Building a superpotential for the Gaussian well in four dimensions, one function at a time

In the continuum in four dimensions, H = −∇² + V(r) (ħ = 1, mass ½), with V(r) = −150e^(−r²). Bound the lowest level E with ℓ = 0 and with ℓ = 2 by factorizing H. Errors are relative to the binding energy.

Bounds are rounded outwards (lower ones down, upper ones up). Errors come from the printed numbers, unless stated otherwise.

For ℓ = 0 and any φ(r), let A = d/dr − 3/(2r) + φ. On reduced radial functions H = A†A + L, where L = V + φ′ + 3φ/r − φ², so E ≥ inf L (Barta), as A†A ≥ 0. If the solution of Au = 0 has a finite norm and energy, it gives the upper bound ⟨L⟩. Maximizing inf L is a convex problem. Of 27 candidate terms, each step adds the one that does best and can be rounded and proved in interval arithmetic, with near ties going to the shorter formula. A few of the others, picked by rank, are compared with it, using unrounded and uncertified optima. The tables give each step's bounds, L at a few radii, and the time to round and prove the lower bound. Errors are measured from the middle of the node count's interval.

1. Alone, r/(1 + r²) leaves an error of 2.3%. Using r e^(−r²) instead would make it 1.2 times as large, and using r/√(0.25 + r²) instead would make it 1.5 times as large. With φ = 12r/(1 + r²), L = 48/(1 + r²) − 168r²/(1 + r²)² − 150e^(−r²) ≥ −106.5, tightest at r ≈ 0.39. Here u = r^(3/2) (1 + r²)⁻⁶.
2. Adding r e^(−4r²) removes 77% of the error. That gain would be 82% as large with r/√(1 + r²), under 1% with 1/√r and under 1% with a constant. With φ = 14.7r/(1 + r²) − 3.36r e^(−4r²), L = 58.8/(1 + r²) − 245.49r²/(1 + r²)² − 150e^(−r²) − 13.44e^(−4r²) + 26.88r²e^(−4r²) + 98.784r²e^(−4r²)/(1 + r²) − 11.2896r²e^(−8r²) ≥ −104.65, tightest at r ≈ 0 and 0.49. Here u = r^(3/2) (1 + r²)^(−7.35) exp(−0.42e^(−4r²)).
3. Adding r e^(−r²) removes 78% of the error. That gain would be 91% as large with r/√(0.25 + r²), 44% with 1/(1 + r) and 34% with 1/r. With φ = 27.2r/(1 + r²) − 2.94r e^(−4r²) − 12.81r e^(−r²), L = 108.8/(1 + r²) − 794.24r²/(1 + r²)² − 201.24e^(−r²) + 25.62r²e^(−r²) + 696.864r²e^(−r²)/(1 + r²) − 164.0961r²e^(−2r²) − 11.76e^(−4r²) + 23.52r²e^(−4r²) + 159.936r²e^(−4r²)/(1 + r²) − 75.3228r²e^(−5r²) − 8.6436r²e^(−8r²) ≥ −104.21, tightest at r ≈ 0 and 0.47.
4. Adding r/(0.25 + r²) removes 66% of the error. That gain would be 99.8% as large with r/√(0.25 + r²). With φ = 26.6r/(1 + r²) − 4r e^(−4r²) − 12.65r e^(−r²) + 0.391r/(0.25 + r²), φ′ = −26.6(1 + r)(r − 1)/(1 + r²)² + (32r² − 4)e^(−4r²) + 12.65(2r² − 1)e^(−r²) − 1.564(1 + 2r)(2r − 1)/(1 + 4r²)² and L ≥ −104.129, tightest at r ≈ 0.27 and 0.55.

A validated node count gives −104.088179 < E < −104.088178.
step | lower | error | upper | error | L(0.1) | L(0.25) | L(0.39) | L(0.56) | L(0.9) | time
1 | −106.5 | 2.3% | −103.46 | 0.60% | −102.6 | −105.0 | −106.4 | −103.6 | −81.7 | 7 ms
2 | −104.65 | 0.54% | −104.030 | 0.056% | −104.52 | −104.22 | −104.43 | −104.46 | −92.9 | 30 ms
3 | −104.21 | 0.12% | −104.0868 | 0.0013% | −104.17 | −104.12 | −104.18 | −104.12 | −102.11 | 50 ms
4 | −104.129 | 0.039% | −104.08789 | 0.00028% | −104.010 | −104.127 | −104.105 | −104.126 | −102.96 | 80 ms

Refitting without one term multiplies the final unrounded error by 12 (r/(1 + r²)), 12 (r e^(−4r²)), 6.5 (r e^(−r²)) and 3.0 (r/(0.25 + r²)). At step 4 the dual optimum (uncertified), the lowest-energy distribution that these terms can't rule out, puts probabilities 0.531, 0.466 and 0.003 at r ≈ 0.274, 0.553 and 1.52. Its ⟨r⟩ ≈ 0.408 and ⟨V⟩ ≈ −125 compare with the true 0.406 and −125.

For ℓ = 2, L = V + φ′ + 7φ/r − φ².

1. Alone, r e^(−0.25r²) leaves an error of 0.96%. Using r e^(−0.5r) instead would make it 2.1 times as large, and using r/(1 + r²) instead would make it 6.0 times as large. With φ = 10.85r e^(−0.25r²), L = 86.8e^(−0.25r²) − 5.425r²e^(−0.25r²) − 117.7225r²e^(−0.5r²) − 150e^(−r²) ≥ −63.25, tightest at r ≈ 0 and 1.1.
2. Adding r/√(1 + r²) removes 98% of the error. That gain would be 98% as large with r/(1 + r²). With φ = 9.15r e^(−0.25r²) + 1.781r/√(1 + r²), L = 14.248/√(1 + r²) − 3.171961r²/(1 + r²) − 1.781r²/(1 + r²)^(3/2) + 73.2e^(−0.25r²) − 4.575r²e^(−0.25r²) − 32.5923r²e^(−0.25r²)/√(1 + r²) − 83.7225r²e^(−0.5r²) − 150e^(−r²) ≥ −62.6564, tightest at r ≈ 0.50 and 0.84. Here u = r^(7/2) exp(18.3e^(−0.25r²) − 1.781√(1 + r²)).
3. Adding r/√(0.25 + r²) removes 29% of the error. That gain would be 82% as large with r/(0.25 + r²). With φ = 8.75r e^(−0.25r²) + 2.32r/√(1 + r²) − 0.0754r/√(0.25 + r²), φ′ = 4.375(2 − r²)e^(−0.25r²) + 2.32/(1 + r²)^(3/2) − 0.1508/(1 + 4r²)^(3/2) and L ≥ −62.6536, tightest at r ≈ 0.54 and 0.81.

A validated node count gives −62.6467447 < E < −62.6467446.
step | lower | error | upper | error | L(0.3) | L(0.45) | L(0.62) | L(0.8) | L(1) | time
1 | −63.25 | 0.96% | u ∉ L² | – | −62.83 | −62.58 | −62.52 | −62.80 | −63.21 | 10 ms
2 | −62.6564 | 0.015% | −62.646660 | 0.00014% | −62.6271 | −62.6546 | −62.6529 | −62.6555 | −62.6062 | 40 ms
3 | −62.6536 | 0.011% | −62.646678 | 0.00011% | −62.6431 | −62.6518 | −62.6528 | −62.6536 | −62.6061 | 80 ms

At step 2 the dual optimum (uncertified), the lowest-energy distribution that these terms can't rule out, puts probabilities 0.63 and 0.37 at r ≈ 0.506 and 0.841. Its ⟨r⟩ ≈ 0.630 and ⟨V⟩ ≈ −101 compare with the true 0.628 and −101.

These factorizations alone put the excitation energy between 41.434 and 41.483.